Band bottom of a body-centred cubic array of quantum dots with space group Im3̄m

A particle in the infinite continuum has H = −∇²/(4π²) + V. The cell is spanned by perpendicular vectors of length 1, with the extra translation (1/2, 1/2, 1/2). With centres in fractional coordinates, V = −3 in balls of radius 0.09 centred at (0.15, 0.15, 0.15), (0.15, 0.15, 0.85), (0.15, 0.85, 0.15), (0.15, 0.85, 0.85), (0.35, 0.35, 0.35), (0.35, 0.35, 0.65), (0.35, 0.65, 0.35) and (0.35, 0.65, 0.65); and V = 0 elsewhere. Bound its least energy E₀.

Bounds are rounded outwards (lower ones down, upper ones up), and each term in a sum's upper bound is rounded up. Percentage widths come from the printed numbers.

The balls fill f = 16×(4π/3)×0.09³ ≈ 0.048858 of the cell. So ⟨V⟩ ≈ −0.146574, its variance is σ² ≈ 0.4182, and −3 ≤ E₀ ≤ −0.1465. Wave vectors are listed in the reciprocal basis, so exp(2πi G·r) is periodic for integers G = (h, j, l) with h + j + l even, and |G|² = h² + j² + l². The ground state is periodic, and every wave but the constant has kinetic energy t = |G|² ≥ 2. Temple's bound fails, since 2 − 3 doesn't exceed ⟨V⟩. Capping all those t at 2 lowers H to 2 + V minus 2 times the projector on the constant. So E is a lower bound if 2 + V − E is positive, with harmonic mean at least 2. At E = −1.237 that mean is 1/(0.048858/0.237 + 0.951142/3.237) ≈ 2.00005.

The Fourier coefficients are V(G) = V f F S, where F = 3(sin x − x cos x)/x³ at x = 2π|G| × radius, and S is the mean of exp(−2πi G·r) over the centres. Let w sum |V(G)|² over a set of equivalent G, so that by Parseval the w total σ². Off the constant, H ≥ t − 3, so by the Schur complement any E below −1 with Σ w/(t − 3 − E) ≤ ⟨V⟩ − E is a lower bound. Try E = −1.0319, with F and w calculated from unrounded values:

G | count | t | x | F | S | w | w/(t − 1.9681) ≤
(1, 1, 0) | 12 | 2 | 0.80 | 0.937 | 0.345 | 0.027046 | 0.84784
(2, 0, 0) | 6 | 4 | 1.13 | 0.878 | −0.309 | 0.00948 | 0.00467
(2, 1, 1) | 24 | 6 | 1.39 | 0.821 | −0.107 | 0.00396 | 0.00099
(2, 2, 0) | 12 | 8 | 1.60 | 0.766 | 0.095 | 0.00138 | 0.00023
(3, 1, 0) | 24 | 10 | 1.79 | 0.715 | −0.559 | 0.08230 | 0.01025
(2, 2, 2) | 8 | 12 | 1.96 | 0.665 | −0.030 | 6.62×10⁻⁵ | 0.00001
(3, 2, 1) | 48 | 14 | 2.12 | 0.618 | 0.173 | 0.01176 | 0.00098
(4, 0, 0) | 6 | 16 | 2.26 | 0.573 | −0.809 | 0.02775 | 0.00198

The remaining 0.2545, or 61% of σ², has t ≥ 18 and adds at most 0.01588. The total, 0.88283, is under ⟨V⟩ − E ≥ 0.88532, so E₀ ≥ −1.0319, which beats −1.237.

In real space, cut out a ball of radius 0.15 around each dot, with a free (Neumann) wall, which can only lower the energy. These don't overlap, and H ≥ 0 between them. At E = −0.7033 the radial solution sin(qr)/r has q ≈ 9.522, no node, and u′/u ≈ −2.863 at r = 0.09. The outer solution, with decay rate 5.2693 and no slope at the wall, has the lower value −2.864 there. Joined, they make a positive u with Hu ≥ Eu, so E₀ ≥ −0.7033, which is better than −1.0319.

Now keep all waves below t = Λ, and write [g] for a function's matrix in them. Schur's bound subtracts ([V²] − [V]²)/(Λ − 3 − E) from [V]. Capping the kinetic energy at Λ replaces [V] by [1/(Λ + V − E)]⁻¹ − Λ + E, since a positive g is at least [1/g]⁻¹. Either way, E is a lower bound if t plus that matrix has no eigenvalue below E.

waves | Λ | Ritz (upper) | Schur | capped | width/(⟨V⟩ − E₀) | time
1 | 2 | −0.14 | −1.35 | −1.24 | 2545% | 4 ms
13 | 4 | −0.16 | −0.52 | −0.46 | 694% | 3 ms
55 | 10 | −0.164 | −0.232 | −0.228 | 148% | 6 ms
141 | 18 | −0.178 | −0.204 | −0.202 | 56% | 19 ms
381 | 34 | −0.1882 | −0.1946 | −0.1943 | 14% | 0.2 s
959 | 62 | −0.1898 | −0.1922 | −0.1922 | 5.6% | 1.7 s

So −0.1922 ≤ E₀ ≤ −0.1898. The table's percentages take ⟨V⟩ − E₀ as 0.043226. From 141 waves on, the width falls about as Λ^−1.9. The Ritz state has kinetic energy 0.054, and 8.1% of its weight in the balls, which fill 4.9%.

Second-order perturbation theory has Σw/t ≈ 0.01352 + 0.00237 + 0.00066 + 0.00017 + 0.00823 + 0.00001 + 0.00084 + 0.00173, plus at most 0.01414. Its energy, in [−0.1883, −0.1741], is provably too high.

At other strengths:

V scaled by | ⟨V⟩ | capped, one wave | E₀ from 381 waves
−1 | 0.1466 | 0.0593 | [0.1161, 0.1187]
0.25 | −0.0366 | −0.0562 | [−0.03913, −0.03886]
1 | −0.1466 | −1.2370 | [−0.1943, −0.1882]
4 | −0.5863 | −10.1160 | [−2.21, −1.82]